Do 4dσ and 4fσ cross in OH⁸⁺?

An electron in ℝ³ has H = −½Δ − 8/r_A − 1/r_B in atomic units, with A and B fixed R apart. In ξ = (r_A+r_B)/R and η = (r_B−r_A)/R, the level 4dσ has axial angular momentum m = 0, one node in ξ and 2 nodes in η, and 4fσ has m = 0, no node in ξ and 3 nodes in η (the names are those of the united atom). Are their energies E(R) ever equal?

Bounds are rounded outwards (lower ones down, upper ones up). The column "apart by at least" and the percentage come from the printed bounds.

4dσ starts from charge 9's 4d as −81/32 − (27/140)R². 2sσ, 3pσ and 4dσ never cross, so at large R they end at −8 (n = 2 on A), −32/9 (n = 3 on A) and −2 (n = 4 on A), 4dσ with parabolic numbers n₁ = 1, n₂ = 2. There it is about −2 − 1/R − 3/(4R²).
4fσ starts from charge 9's 4f as −81/32 − (9/140)R². 1sσ, 2pσ, 3dσ and 4fσ never cross, so at large R they end at −32 (n = 1 on A), −8 (n = 2 on A), −32/9 (n = 3 on A) and −2 (n = 4 on A), 4fσ with parabolic numbers n₁ = 0, n₂ = 3. There it is about −2 − 1/R − 9/(4R²).
These series put 4dσ lower at small R and 4fσ lower at large R.

With E = −2p²/R², 2r_Ar_B(H−E) is the sum of X = −∂(ξ²−1)∂ + p²(ξ²−1) − 9Rξ on ξ > 1 and Y = −∂(1−η²)∂ + p²(1−η²) − 7Rη on |η| < 1. 4dσ pairs X's second eigenvalue α with Y's third β, and 4fσ the lowest with the fourth. As α + β grows with p and vanishes at the level, a level is above a trial energy exactly when its α + β > 0 there. On Laguerre and Legendre series, X and Y are diagonal plus a sum of squares. Dropping the squares beyond a cut gives exact floors under α and β, and zeroing the coefficients beyond it gives ceilings.
At R = 1 and p = 1.15, 4dσ has α ≤ −7.99 and β ≤ 7.81, so α + β ≤ −0.18; 4fσ has α ≥ −13.04 and β ≥ 13.18, so α + β ≥ 0.14. So 4dσ < −2(1.15/1)² < 4fσ.
At R = 1.5 and p = 1.75, 4dσ has α ≥ −9.4 and β ≥ 9.7, so α + β ≥ 0.3; 4fσ has α ≤ −14.83 and β ≤ 14.72, so α + β ≤ −0.11. So 4fσ < −2(1.75/1.5)² < 4dσ.
Hence they cross between 1 and 1.5. At 1.5, cuts at N Laguerre and L Legendre terms give:
N | L | 4fσ | 4dσ | apart by at least | time
3 | 5 | [−3.17, −2.62] | [−2.82, −2.58] | overlap | 10 ms
3 | 7 | [−2.770, −2.751] | [−2.652, −2.617] | 0.099 | 10 ms
4 | 9 | [−2.755, −2.754] | [−2.634, −2.633] | 0.12 | 10 ms

Bisecting [1, 1.5], with cuts that enclose each level to 1/30 of their difference before rounding:
R | 4dσ | 4fσ | lower | N, L (each the larger of the two levels')
1.2 | [−2.690, −2.689] | [−2.658, −2.657] | 4dσ | 4, 8
1.4 | [−2.657, −2.655] | [−2.720, −2.718] | 4fσ | 4, 8
1.3 | [−2.675, −2.674] | [−2.687, −2.686] | 4fσ | 4, 8
1.25 | [−2.683, −2.682] | [−2.672, −2.671] | 4dσ | 4, 8
1.28 | [−2.6777, −2.6775] | [−2.6802, −2.6801] | 4fσ | 4, 9
1.26 | [−2.6809, −2.6808] | [−2.6744, −2.6742] | 4dσ | 4, 8
1.27 | [−2.6793, −2.6792] | [−2.6772, −2.6771] | 4dσ | 4, 9
1.275 | [−2.67843, −2.67842] | [−2.67868, −2.67866] | 4fσ | 5, 9
1.272 | [−2.6790, −2.6789] | [−2.6778, −2.6777] | 4dσ | 4, 9
A crossing lies in [1.272, 1.275], a range of 0.24%. The product RE falls as R grows, by the virial theorem, so the energy there is between 1.275×(−2.6785)/1.272 ≥ −2.685 and 1.272×(−2.6789)/1.275 ≤ −2.672, using long cuts for 4dσ's floor at 1.275 and its ceiling at 1.272.

There, uncertified, 4dσ has kinetic energy 2.47, ⟨ξ⟩ = 2.00 and ⟨η⟩ = −0.30 in its eigenfunctions of X and Y, and 4fσ has 3.06, 2.23 and −0.21, so the slopes differ by 0.59/1.27 ≈ 0.46. Both have m = 0, yet the non-crossing rule fails, because α is a further conserved quantity: about −8.81 for 4dσ and −13.9 for 4fσ.

Since RE falls, on a stretch [x, y] the difference 4dσ − 4fσ is at least (y × 4dσ's floor at y − x × 4fσ's ceiling at x)/y:
on [2.4, 3], (2.4×2.99 − 3×2.37)/3 ≥ 0.0220;
on [2.06, 2.4], (2.06×2.94 − 2.4×2.45)/2.4 ≥ 0.0735;
on [1.86, 2.06], (1.86×2.88 − 2.06×2.51)/2.06 ≥ 0.0903;
on [1.72, 1.86], (1.72×2.83 − 1.86×2.56)/1.86 ≥ 0.0569;
on [1.62, 1.72], (1.62×2.79 − 1.72×2.59)/1.72 ≥ 0.0377;
on [1.547, 1.62], (1.547×2.77 − 1.62×2.61)/1.62 ≥ 0.0351;
on [1.5, 1.547], (1.5×2.75 − 1.547×2.63)/1.547 ≥ 0.0364.
That excludes a crossing from 1.5 to 3.